A three-state model of the C2–C4 spin correlation in silabenzene, bounded by hand

Silabenzene, C₅H₆Si, is the planar ring SiH–CH–CH–CH–CH–CH, numbered 1 to 6 in that order. The ring atoms lie on a circle in the yz plane, with z pointing from its centre to Si1 and numbers increasing from +z towards +y, and outside bonds are radial. Its bonds, and their symmetric copies, are Si1–C2 = 1.77, C2–C3 = 1.40, C3–C4 = 1.40, Si–H = 1.48 and C–H = 1.09 Å. Take the Coulomb Hamiltonian Ĥ of 6 π electrons (44 more are frozen) in 6 orbitals: π₁² π₂² π₃² of Hartree–Fock (RHF) in cc-pVDZ, and the 3 virtual π combinations closest to the STO-3G space. A is the C2–C4 spin correlation, the scalar product of the π spins on the two atoms, averaged over its C₂v images. Atomic orbitals are the valence STO-3G functions, projected on the active orbitals and Löwdin-orthogonalized.

Keep only the RHF determinant Φ and the normalized parts π₂ π₃ → π₄ π₅ of ĤΦ and π₃² → π₄² of AΦ. In that order, rounding defines a finite model. With rows separated by semicolons, the energy above Φ's, in 0.01 Eh, is
H = [0, 8, −6; 8, 70, 1; −6, 1, 56],
and A = −0.00184 + 0.001B, with
B = [0, −42, 45; −42, −62, −42; 45, −42, −1].
Enclose ⟨B⟩ in the lowest eigenvector ψ of H, whose eigenvalue is E₀. Bounds are rounded outwards.

The bounds on s² and 2sΔ, and the second proof's energy U, are rounded up before they are used. Widths and the percentage come from the printed numbers.

Without its first row and column, H has Gershgorin discs that start at 70 − 1 = 69 and 56 − 1 = 55. By interlacing, its second eigenvalue is at least β = 55. The discs of B give −146 ≤ B ≤ 87. A trial vector with mean energy U and variance σ² is within an angle of ψ whose sine s obeys s² ≤ σ²/(σ² + (β − U)²). If B has mean b and variance Δ² in it, splitting ψ along and across it gives b − 2sΔ − s²(b + 146) ≤ ⟨B⟩ ≤ b + 2sΔ + s²(87 − b).

Φ itself has U = b = 0, σ² = 8² + 6² = 100 and Δ² = 42² + 45² = 3789. So s² ≤ 100/(100 + 55²) ≈ 0.0320, 2sΔ ≤ 22.1, and ⟨B⟩ lies in [−27, 25].

First-order perturbation theory gives (1, −8/70, 6/56), and 20 times that rounds to v = (20, −2, 2). Then v·v = 408, Hv = (−28, 22, −10) and Bv = (174, −800, 982), so U = −624/408 ≈ −1.52941, σ² = 1368/408 − U² ≈ 1.0138, b = 7044/408 ≈ 17.265 and Δ² = 1634600/408 − b² ≈ 3708. So s² ≤ 1.0138/(1.0138 + 56.529²) ≈ 0.000318, 2sΔ ≤ 2.18, and ⟨B⟩ lies in [15.0, 19.5].

Correcting each entry but the first by its residual over H_ii − U gives (20, −2 − 18.9/71.5, 2 + 6.9/57.5), and 5 times that rounds to v = (100, −11, 11). Then v·v = 10242, Hv = (−154, 41, 5) and Bv = (957, −3980, 4951), so U = −15796/10242 ≈ −1.542277, σ² = 25422/10242 − U² ≈ 0.10351, b = 193941/10242 ≈ 18.936 and Δ² = 41268650/10242 − b² ≈ 3671. So s² ≤ 0.10351/(0.10351 + 56.542²) ≈ 3.24×10⁻⁵, 2sΔ ≤ 0.690, and ⟨B⟩ lies in [18.2, 19.7].

Correcting each entry but the first by its residual over H_ii − U gives (100, −11 − 24/71.5, 11 − 22/57.5), and 5 times that rounds to v = (500, −57, 53). Then v·v = 256058, Hv = (−774, 63, −89) and Bv = (4779, −19692, 24841), so U = −395308/256058 ≈ −1.54382210, σ² = 610966/256058 − U² ≈ 0.0026587, b = 4828517/256058 ≈ 18.857 and Δ² = 1027688986/256058 − b² ≈ 3658. So s² ≤ 0.0026587/(0.0026587 + 56.544²) ≈ 8.32×10⁻⁷, 2sΔ ≤ 0.111, and ⟨B⟩ lies in [18.74, 18.97].

A second proof needs no gap. If H + λB − L is positive, its mean in ψ gives λ⟨B⟩ ≥ L − E₀ ≥ L − U, with U = −1.54382 from the last v. Each L is just under the lowest eigenvalue of H + λB, found numerically, at the best of 12 round λ of each sign. For λ = 0.001 and L = −1.5251 that matrix is [1.5251, 7.958, −5.955; 7.958, 71.4631, 0.958; −5.955, 0.958, 57.5241]. Eliminating from the last row up, exactly but shown rounded, leaves [0.908628, 8.057174; 8.057174, 71.447146], and finally 0.908628 − 8.057174²/71.447146 ≈ 1×10⁻⁵. All pivots are positive, so ⟨B⟩ ≥ (−1.5251 + 1.54382)/0.001 = 18.72.

For λ = −0.001 and L = −1.56275 that matrix is [1.56275, 8.042, −6.045; 8.042, 71.62475, 1.042; −6.045, 1.042, 57.56375]. Eliminating from the last row up, exactly but shown rounded, leaves [0.92794, 8.151425; 8.151425, 71.605888], and finally 0.92794 − 8.151425²/71.605888 ≈ 4×10⁻⁶. All pivots are positive, so ⟨B⟩ ≤ (−1.56275 + 1.54382)/(−0.001) = 18.93.

The two intervals are about equally wide. Together they put ⟨B⟩ in [18.74, 18.93], and this model's ⟨A⟩ in [0.0169, 0.01709]. Diagonalization (uncertified) gives E₀ = −1.54386, a second eigenvalue of 56.6 against β = 55, and ⟨B⟩ = 18.829, of whose size the width is 1.0%. With all ¹A₁ states of these orbitals, ⟨A⟩ would be 0.0454; the bounds cover neither the truncation nor the rounding.